Certified bond orders and charges of a C₁₂H₁₂ non-Kekulé diradical with one heptagon in the Hubbard model

The molecule is C₁₂H₁₂, with the SMILES [CH2]C(=C)C([CH2])=C1C=CC=CC=C1. Its 12 carbons, numbered in that order, have one π orbital each, and the 12 bonds are 1–2–3, 4–5, 6–7–…–12, 2–4, 4–6 and 6–12. The Hamiltonian is H = −t Σ hᵢⱼ + U Σ nᵢ↑nᵢ↓, where hᵢⱼ = Σσ (c†ᵢσ cⱼσ + h.c.) hops along a bond. Here t = 1 and U = 4, so energies are in units of t.

Consider the lowest state of this finite lattice model with 12 π electrons and total spin S = Sᶻ = 0, or the equal mixture if there are several. We bound its expectation values of 12 local operators X, such as h₉,₁₀, n₆, n₁↑n₁↓ and S₉·S₁₀. A bond's order is ⟨hᵢⱼ⟩/2.

Bounds are rounded outwards (lower ones down, upper ones up, after a tiny safety margin that can shift even round values). Ratios and percentages come from the printed numbers.

The Hückel levels are −2.242, −1.823, −1.305, −1.247, −0.699, 0, 0.333, 0.445, 0.891, 1.638, 1.802 and 2.207, so 12 free electrons close a shell below a gap of 0.333. Atom by atom, the frontier orbitals are (0.71, 0, −0.71, 0, 0, 0, 0, 0, 0, 0, 0, 0) at 0 and (0.09, −0.03, 0.09, −0.17, 0.52, −0.43, 0.16, 0.38, −0.28, −0.28, 0.38, 0.16) at 0.333. A Lanczos vector of spin 0 over 853,776 determinants shows that the lowest singlet has ⟨H⟩ ≤ −6.5345, against −5.2102 for the best determinant found, a correlation energy of 1.3243. So that singlet's ⟨X⟩ lies between the least and greatest values over all moments that obey its ceiling on ⟨H⟩, make ⟨A†B⟩ a positive semidefinite matrix, and have ⟨A†Z⟩ = 0 for Z = Σnᵢ − 12 and the total Sᶻ and S⁺. They are also invariant under spin rotations and the four permutations of the atoms that preserve H. A and B run over 1, cᵢσ, nᵢ, nᵢ↑nᵢ↓, cᵢ↑cᵢ↓ and the spins Sᵢ and the families below, together with adjoints, spin-rotated images and i ↔ j.

level | added | moments | ⟨H⟩ ≥ | room under the ceiling | room/correlation energy | seconds for all X
1 | nᵢ↓cᵢ↑ on the 12 atoms | 358 | −7.8862 | 1.3517 | 102% | 6.2
2 | Sᶻᵢcⱼ↑ + S⁻ᵢcⱼ↓ on the 12 bonds | 704 | −7.1729 | 0.6384 | 48% | 20
3 | Sᶻᵢcₖ↑ + S⁻ᵢcₖ↓ on the 15 pairs i, k two bonds apart; c†ᵢσ cⱼσ′ and cᵢσ cⱼσ′ on the 12 bonds | 1741 | −6.9129 | 0.3784 | 29% | 130
4 | stationarity conditions, ⟨[H, A†B]⟩ = 0, true of any eigenstate, for A and B of the form cᵢ↑ or nᵢ↓cᵢ↑ | 1819 | −6.9107 | 0.3762 | 28% | 150

Each end of each interval on ⟨X⟩ has its own verified certificate.

X | free electrons | level 1 | level 2 | level 3 | level 4 | symmetry-averaged trial state
h₁₂ | 1.320 | [−0.04, 1.42] | [0.30, 1.38] | [0.467, 1.325] | [0.617, 1.155] | 0.994
h₂₄ | 0.706 | [−0.68, 1.81] | [−0.25, 1.58] | [−0.053, 1.408] | [0.122, 1.243] | 0.651
h₄₅ | 1.675 | [−0.60, 1.99] | [−0.04, 1.89] | [0.229, 1.791] | [0.362, 1.444] | 1.106
h₄₆ | 0.802 | [−0.67, 1.85] | [−0.23, 1.65] | [−0.001, 1.509] | [0.126, 1.366] | 0.818
h₉,₁₀ | 1.305 | [−0.63, 1.98] | [−0.12, 1.85] | [0.130, 1.731] | [0.201, 1.475] | 1.246
h₉,₁₀ − h₂₄ | 0.599 | [−1.76, 2.13] | [−1.16, 1.65] | [−0.826, 1.404] | [−0.652, 1.144] | 0.595
n₆ | 0.879 | [0.40, 1.59] | [0.59, 1.40] | [0.698, 1.295] | [0.833, 1.161] | 1.009
n₇ | 0.863 | [0.61, 1.38] | [0.73, 1.25] | [0.801, 1.190] | [0.896, 1.100] | 0.991
n₁↑n₁↓ | 0.564 | [−0.01, 0.36] | [−0.01, 0.26] | [0.001, 0.197] | [0.025, 0.157] | 0.057
n₄↑n₄↓ | 0.254 | [−0.01, 0.61] | [−0.01, 0.43] | [0.006, 0.342] | [0.050, 0.257] | 0.123
S₂·S₄ | −0.047 | [−0.73, 0.73] | [−0.59, 0.21] | [−0.480, 0.157] | [−0.454, 0.150] | −0.137
S₉·S₁₀ | −0.160 | [−0.75, 0.75] | [−0.71, 0.23] | [−0.661, 0.160] | [−0.602, 0.156] | −0.480

Level 1 proves that the interaction lowers ⟨n₁↑n₁↓⟩. No level proves that bond 9–10 has a higher order than 2–4 or that the interaction lowers ⟨S₉·S₁₀⟩, as in the trial state. Subtracting level 4's intervals of h₉,₁₀ and h₂₄ would give [−1.042, 1.353], 1.33 times as wide as bounding the difference itself. Stationarity narrows the intervals by 5% for S₂·S₄ up to 48% for n₇.

A worse trial state raises the ceiling. At level 3 the interval for h₂₄ then grows like this:

ceiling raised by | room | interval | width/√room
0 | 0.3784 | [−0.053, 1.408] | 2.4
0.4 | 0.7784 | [−0.354, 1.665] | 2.3
1 | 1.3784 | [−0.690, 1.870] | 2.2
6 | 6.3784 | [−1.994, 2.001] | 1.6

From the first row to the third, the width goes as the room to the power 0.43.